Ground state of 8 particles with the Coulomb repulsion 1/r in a 2D quartic trap

8 identical classical particles move in 2 dimensions, each with the energy U = ρ⁴/4 at distance ρ from the centre. Each of the 28 pairs adds v = 1/r, with r the straight-line distance. Enclose the lowest energy E₀ over all configurations.

Bounds, including the cost of any other n, are rounded outwards (lower ones down, upper ones up). Gaps come from the printed bounds.

The tangent in r² at r = 1.79 gives v ≥ 0.83798 − 0.087179r² (rounded outwards). As Σ_pairs r² ≤ 8 Σρ², each particle is left with U − 0.697432ρ² ≥ −0.48642, and E₀ ≥ 19.57. A regular 8-gon at ρ = 1.23 has the distances 0.941, 1.739, 2.273, 2.46. Unrounded, they give v = 1.06225, 0.574884, 0.439997, 0.406504, with U = 0.5722166, so E₀ ≤ 22.8208.

The best of 600 numerical descents (7 mirror lines), with its particles grouped by ρ, and with distances and energies from the unrounded positions:
particles | ρ | azimuths φ (°) | nearest r | ΣU | Σv within
1 | 0 | – | 1.27 | 0 | 0
7 | 1.27 | 0 51 103 154 206 257 309 | 1.102 | 4.5535541 | 12.7027150
Pairs between rows add 5.5115015. The total, verified and rounded up, gives E₀ ≤ 22.76778.

Let K(x, x′) = Σ_m K_m(ρ, ρ′) cos m(φ − φ′). If each K_m is a positive semidefinite form in a few functions of ρ, then Σ_ij K, with i = j included, is a sum of squares. Subtracting it and sharing the one-body terms among the pairs gives E₀ ≥ 28 min [v − 2K(x, x′) + W(x) + W(x′)] with W = [U − K(x, x)]/7. With functions adapted to the trial configuration above, a semidefinite program picks K at sampled positions, and the minimum is then bounded rigorously on small cells, and far out by the growth of U. Its dual, the relaxed optimum, is a pair distribution that no configuration need have. The table gives its (uncertified) particle count and mean ρ in zones cut midway between the rows above, omitting zones with under 0.01 and merging neighbours whose means nearly coincide. Gaps are relative to 8a|v′(a)| = 7.27, with a = 1.10 the median nearest distance.
functions for m = 0, 1, … | relaxed optimum | lower bound | gap | seconds
2 1 1 | 8 at 1.19 | 21.20 | 22% | 5.7
3 2 1 1 | 8 at 1.22 | 22.157 | 8.4% | 6.1
4 3 2 2 1 1 1 | 0.53 at 0.26, 7.47 at 1.25 | 22.7427 | 0.34% | 8.0
6 4 3 3 3 2 2 1 1 1 | 1 at ≈0, 7 at 1.27 | 22.76698 | 0.011% | 9.5

A harmonic costs nothing on a thin ring where its own sum vanishes. On the trial's largest row, the unrounded angles give Σ_ij cos m(φ − φ′) = 0, 0, 0, 0, 0, 0, 49, 0, 0 for m = 1 to 9. Most of the best kernel's gap of 0.00080 is lost in passing from sampled positions to whole cells.

The number n of particles with ρ < 0.625 is 1 in the trial and 1 in the best kernel's relaxed optimum. Once n is fixed, pairs with two, one or no particles there can have separate minima. For n = 1 a new kernel gives 7 × 0.84009969 + 21 × 0.80411083 ≥ 22.76702. One more kernel is made for n = 0 and one for n = 2 to 8 together (21 s in all), and each n takes the best bound from any kernel, the earlier ones included:
n | E, at least
0 | 22.81990
1 | 22.76702
2 | 23.12421
3 | 23.51107
4 to 8 | 23.91029
Every ground state thus has n = 1, and any other n costs at least 0.052 more. In all, 22.76702 ≤ E₀ ≤ 22.76778, a gap of 0.010% against the tangent's 44%.